Quantum Max Cut on a graph with 6 vertices and 10 edges, with weights

On 6 qubits, hᵢⱼ = (1 − SWAPᵢⱼ)/2 projects on a singlet. Bound the top eigenvalue λ of Σ w hᵢⱼ over the 10 edges:
w = 2 on 3–5
w = 1 on 1–2, 1–4, 1–6, 2–3, 2–5, 3–4, 3–6, 4–5, 5–6

Bounds are rounded outwards (lower ones down, upper ones up). Percentages come from the printed bounds, and the share of λ that the matching achieves is rounded down.

Any state's score bounds λ from below. A maximum cut, {1,3,5} | {2,4,6}, misses 3–5, and scores 9/2 as a product state. Singlets on the matching 1–2, 3–5 leave 1/4 on the other edges, and score 3 + 8/4 = 5.

From above, a star of d edges has Σh ≤ (d+1)/2, so the positive parts of 2⟨h⟩ − 1 form a fractional matching. Its dual, yᵢ + yⱼ ≥ w with y = 1 on {1,3,5} (0 elsewhere), gives λ ≤ (11 + 3)/2 = 7.

Squares of Hermitian operators are nonnegative, and expand by h² = h and {hᵢⱼ, hᵢₖ} = (hᵢⱼ + hᵢₖ − hⱼₖ)/2. Images are under the 12 symmetries generated by (4 6), (3 5) and (2 4).
  (2 − (h₁₂ + h₁₄ + h₁₆))² = 4 − 2(h₁₂ + h₁₄ + h₁₆) − 0.5(h₂₄ + h₂₆ + h₄₆), weight 72
  (9 − 4(h₂₃ + h₃₄ + h₃₆) − 6h₃₅)² = 81 − 28(h₂₃ + h₃₄ + h₃₆) − 36h₃₅ − 8(h₂₄ + h₂₆ + h₄₆) − 12(h₂₅ + h₄₅ + h₅₆), weight 3, 2 images
  (3 − 2(h₂₃ + h₂₅ + h₃₅))² = 9 − 6(h₂₃ + h₂₅ + h₃₅), weight 4, 3 images
The weighted sum is ≥ 0, with constant 72×4 + 2×3×81 + 3×4×9 = 882. Dropping non-edges, each coefficient of −h should reach 144w:
  1–2, 1–4, 1–6: 72×2 = 144
  2–3, 2–5, 3–4, 3–6, 4–5, 5–6: 3×28 + 3×12 + 4×6 = 144
  3–5: 2×3×36 + 3×4×6 = 288
So λ ≤ 882/144 = 6.125.

Diagonalization certifies 5.99999 ≤ λ ≤ 6.00001. Measured from the lower end, the stars are 17% off and these squares 2.1%. At level k of a hierarchy, a semidefinite program finds the best sum of squares of degree-k polynomials in Paulis or swaps:
  Pauli level 1 (5 moments): λ ≤ 8.1876, 36% off
  swap level 1 (13 moments): λ ≤ 6.00001, <0.001% off
  Pauli level 2 (13 moments): λ ≤ 6.00001, <0.001% off
  swap level 2 (16 moments, 0.1 s): λ ≤ 6.00001, <0.001% off

Total spin 3 scores 0. For each lower total spin S, the top eigenvalue, and its bound from swap level 1 with ⟨hS²⟩ = S(S+1)⟨h⟩ imposed:
  S = 2, irrep [5,1], dimension 6 − 1 = 5: 3.5; bound 3.501
  S = 1, irrep [4,2], dimension 15 − 6 = 9: 5.5; bound 5.501
  S = 0, irrep [3,3], dimension 20 − 15 = 5: 6; bound 6.001
Only S = 0 has a bound reaching λ.

By the printed squares alone, the matching achieves 5/6.125 ≥ 81.6% of λ.